Partition function of an Ising antiferromagnet on a small-world ring

Spins σ = ±1 on sites a to k have H = −ΣJσσ′ over 18 bonds.
J = −1: ab, ac, aj, ak, bc, cd, cj, de, dg, ef, eh, fg, fi, gh, gi, hi, ij, jk
Bound ln Z at kT = 1.

Bounds are rounded outwards (lower ones down, upper ones up), and the gaps between them come from the printed numbers.

As a trial state, keep only the tree ab, bc, cd, cj, de, dg, ef, eh, hi, jk. Correlations multiply along it, with t = tanh(1) = 0.7616, so the other bonds' J⟨σσ⟩ are: ac via b, −t²; aj via bc, t³; ak via bcj, −t⁴; fg via ed, t³; fi via eh, t³; gh via de, t³; gi via deh, −t⁴; ij via hedc, t⁵. Gibbs–Bogoliubov adds (−t² + 4t³ − 2t⁴ + t⁵)/T to 11 ln 2 + 10 ln cosh(1), so ln Z ≥ 12.732. Retuning the tree's correlations gives 13.859, with ef moving most, to −0.99.

If a random tree contains each bond with probability ρ, then H is the mean of tree models with couplings J/ρ, and convexity bounds ln Z from above. With the two trees
ab, ak, cj, de, ef, fg, gh, gi, ij, jk
ac, aj, bc, cd, dg, eh, fi, gh, hi, jk
equally likely, ln Z ≤ 11 ln 2 + 8 ln cosh(2) + 2 ln cosh(1) ≤ 19.093. Over all 5,112 spanning trees, ρ is the effective resistance: it runs from 247/568 on gi to 407/568 on cd. The unrounded values give 19.000.

Any n sites can hold Σρ ≤ n − 1, and within that limit the best ρ evens out |J|/ρ. The densest part is the whole graph, with Σ|J| = 18 for ten tree bonds. So ln Z ≤ 11 ln 2 + 10 ln cosh(9/5) ≤ 18.963, whatever the signs.

Splitting Z by the relative signs of some spins merges them into one, which feels the sum of their fields. Each line bounds one branch's ln Z with its own best ρ, after any constant ΣJσσ′/T among the merged spins.
g = i: field −d − 2f − 2h − j; −1 + 10 ln 2 + 4 ln cosh(2) + 5 ln cosh(9/5) ≤ 16.9006
g = −i: field −d + j; 1 + 10 ln 2 + 4 ln cosh(7/4) + 2 ln cosh(3/2) + 3 ln cosh(1) ≤ 15.2902
g = i = c: field −a − b − 2d − 2f − 2h − 2j; −1 + 9 ln 2 + 4 ln cosh(9/4) + 4 ln cosh(2) ≤ 16.810
g = i = −c: field a + b − 2f − 2h; −1 + 9 ln 2 + 3 ln cosh(2) + 4 ln cosh(3/2) + ln cosh(1) ≤ 13.069
g = −i = c: field −a − b − 2d; 1 + 9 ln 2 + ln cosh(2) + 4 ln cosh(3/2) + 3 ln cosh(1) ≤ 13.287
g = −i = −c: field a + b + 2j; 1 + 9 ln 2 + 4 ln cosh(2) + 3 ln cosh(1) ≤ 13.840
g = i = c = a: field −2b − 2d − 2f − 2h − 3j − k; −2 + 8 ln 2 + ln cosh(3) + 4 ln cosh(9/4) + 2 ln cosh(2) ≤ 14.777
g = i = c = −a: field −2d − 2f − 2h − j + k; 8 ln 2 + 4 ln cosh(9/4) + 2 ln cosh(3/2) ≤ 13.528
g = i = −c = a: field −2f − 2h − j − k; 8 ln 2 + 3 ln cosh(2) + 2 ln cosh(3/2) + ln cosh(1) ≤ 11.665
g = i = −c = −a: field 2b − 2f − 2h + j + k; −2 + 8 ln 2 + 4 ln cosh(2) + 2 ln cosh(3/2) + ln cosh(1) ≤ 10.990
g = −i = c = a: field −2b − 2d − j − k; 8 ln 2 + 2 ln cosh(2) + 2 ln cosh(3/2) + 3 ln cosh(1) ≤ 11.208
g = −i = c = −a: field −2d + j + k; 2 + 8 ln 2 + ln cosh(2) + 2 ln cosh(3/2) + 3 ln cosh(1) ≤ 11.883
g = −i = −c = a: field j − k; 2 + 8 ln 2 + 2 ln cosh(3/2) + 3 ln cosh(1) ≤ 10.558
g = −i = −c = −a: field 2b + 3j + k; 8 ln 2 + ln cosh(3) + 2 ln cosh(2) + 3 ln cosh(1) ≤ 11.806
The table sums Z over these branches and those of further splits, giving each its own retuned tree for the lower bound. The spins are picked greedily for the upper bound, in an untimed search. Gaps are relative to ln Z − 11 ln 2, which by enumeration is 6.653.
spins merged | ln Z ≥ | ln Z ≤ | gap | time
gi | 13.890 | 17.083 | 48% | 0.09 s
gic | 13.937 | 16.910 | 45% | 0.1 s
gica | 14.247 | 15.185 | 14% | 0.2 s
gicaj | 14.276 | 14.308 | 0.48% | 0.2 s
gicaje | 14.277 | 14.278 | 0.015% | 0.06 s

Of five rings of 3 bonds, all are frustrated; of seven rings of 4 bonds, none is frustrated. Enumeration gives the levels −12 (×8), −8 (×70), −6 (×152), −4 (×226), … and ln Z = 14.278. Bethe's choice ρ = 1 gives 15.433, which the bounds already show to be too high. At other temperatures, without branching, ln Z is bounded as follows.
T | tree ≥ | exact | reweighted ≤
4 | 7.93 | 8.13 | 8.61
2 | 9.02 | 9.51 | 11.23
1/2 | 25.48 | 26.08 | 36.71
1/4 | 49.38 | 50.08 | 72.70